Weighted Anderson clusters for the spin-(½, 1) Heisenberg sawtooth chain

Each cell n ∈ ℤ has spins aₙ and bₙ of lengths ½ and 1 (ħ = 1), and

H = Σₙ [aₙ·bₙ + bₙ·aₙ₊₁ − 0.5 aₙ·aₙ₊₁].

Bound the ground-state energy per cell, e, by sharing each coupling among its copies in a finite cluster, equally and then optimally.

Gaps and percentage ranges come from the printed, rounded bounds, and the ranges are rounded outwards (lower ends down, upper ends up).

If the translates of K add up to H, then e is at least K's lowest level. All bounds are verified and rounded outwards. On the consecutive sites a₁, b₁, a₂, equal shares give

K = a₁·b₁ + b₁·a₂ − (1/2) a₁·a₂.

The sectors of K begin at −2.125 for total spin 0 (1 multiplet), −1.125 for 1 (2) and 0.875 for 2 (1). So e ≥ −2.125.

On the consecutive sites a₁, b₁, a₂, b₂ (written a₁…b₂), equal shares give

K = (1/2) (a₁·b₁ + a₂·b₂) + b₁·a₂ − (1/2) a₁·a₂.

For total spin 1, with a₁ + b₁ and a₁ + b₁ + a₂ of lengths (½, 0), (½, 1), (3/2, 1) or (3/2, 2), the matrix is [[−13/8, √2/4, 0, 0], [√2/4, −3/8, √2/2, 0], [0, √2/2, −1/4, √5/8], [0, 0, √5/8, 1/4]]. The sectors of K begin at −1.125 for total spin 0 (2 multiplets), −1.747 for 1 (4), −1.026 for 2 (3) and 0.875 for 3 (1). So e ≥ −1.747.

The lowest multiplet has ⟨a₁·b₁⟩ = −0.96 and ⟨a₂·b₂⟩ = −0.47. To first order, moving part of a positive coupling to a copy with a higher mean raises the level. Optimizing and rounding gives

K = a₂·b₂ + b₁·a₂ − 0.5 a₁·a₂.

For total spin 1, with a₁ + b₁ and a₁ + b₁ + a₂ of lengths (½, 0), (½, 1), (3/2, 1) or (3/2, 2), the matrix is [[−9/8, √2/2, 0, 0], [√2/2, −1/8, √2/2, 0], [0, √2/2, −3/8, √5/4], [0, 0, √5/4, −3/8]]. The sectors of K begin at −1.125 for total spin 0, −1.625 for 1, −1.448 for 2 and 0.875 for 3. So e ≥ −1.625.

Matrix-product states of bond dimension χ give e ≤ −1.535 (χ = 2), −1.5484 (χ = 4) and −1.5490 (χ = 8 to 48). For 10 of the 16 clusters tried, picked by their results, the table has the lower bound with equal shares, that level's total spin, and the bound with optimized shares. A gap is the distance to −1.5490 as a fraction of |e| ≈ 1.5490.

cluster | spins | states | equal shares | total spin | gap | optimized | gap | time
a₁b₁a₂ | 3 | 12 | −2.125 | 0 | 37% | −2.125 | 37% | 0.01 s
a₁…b₂ | 4 | 36 | −1.747 | 1 | 13% | −1.625 | 4.9% | 0.02 s
b₁…b₃ | 5 | 108 | −1.576 | 2 | 1.7% | −1.576 | 1.7% | 0.02 s
a₁…b₃ | 6 | 216 | −1.660 | 3/2 | 7.2% | −1.573 | 1.5% | 0.07 s
b₁…b₄ | 7 | 648 | −1.567 | 5/2 | 1.2% | −1.565 | 1.0% | 0.2 s
a₁…b₄ | 8 | 1296 | −1.626 | 2 | 5.0% | −1.563 | 0.90% | 0.3 s
a₁…a₅ | 9 | 2592 | −1.667 | 3/2 | 7.6% | −1.561 | 0.77% | 0.4 s
b₁…b₅ | 9 | 3888 | −1.562 | 3 | 0.84% | −1.5588 | 0.63% | 1 s
a₁…b₅ | 10 | 7776 | −1.609 | 5/2 | 3.9% | −1.5573 | 0.54% | 4 s
a₁…a₆ | 11 | 15552 | −1.643 | 2 | 6.1% | −1.5559 | 0.45% | 5 s

So −1.5559 ≤ e ≤ −1.5490. The lower bound comes from the row a₁…a₆, by a separate certificate that is not printed. On a₁…a₅ optimizing gains 0.106. With the rest kept equal, reweighting aₙ·bₙ and bₙ·aₙ₊₁ alone recovers 89% of the unrounded gain; aₙ·aₙ₊₁ alone, 4% (separate gains need not add up).

On a₁…a₆, the rounded shares below, listed from left to right, prove e ≥ −1.5578. This cluster's −1.5559 in the table above uses the shares before rounding. At the optimum, some state of the lowest level gives all copies of a term one mean. The means are uncertified.

term | copies' means at equal shares | new shares | common mean at the optimum | trial state
aₙ·bₙ | −0.97, −0.70, −0.72, −0.73, −0.73 | 0.02, 0.17, 0.32, 0.32, 0.17 | −0.728 | −0.726
bₙ·aₙ₊₁ | −0.73, −0.73, −0.72, −0.70, −0.97 | 0.17, 0.32, 0.32, 0.17, 0.02 | −0.728 | −0.726
aₙ·aₙ₊₁ | 0.22, 0.19, 0.19, 0.19, 0.22 | 0.06, −0.18, −0.26, −0.18, 0.06 | 0.202 | 0.196

The classical energy is −1.125, so fluctuations deepen it by 37.6 to 38.4%. Linear spin-wave theory gives −1.5217, above [−1.5559, −1.5490].

With coupling J on aₙ·aₙ₊₁, the cluster a₁…b₂ has these rounded best shares. The upper bounds use χ ≤ 16.

J | equal-share bound | shares of aₙ·bₙ | e ≥ | e ≤
−0.25 | −1.686 | 0, 1 | −1.5625 | −1.500
−0.75 | −1.809 | 0, 1 | −1.6875 | −1.598
−1 | −1.871 | 0, 1 | −1.75 | −1.649
−1.5 | −1.995 | 0, 1 | −1.875 | −1.753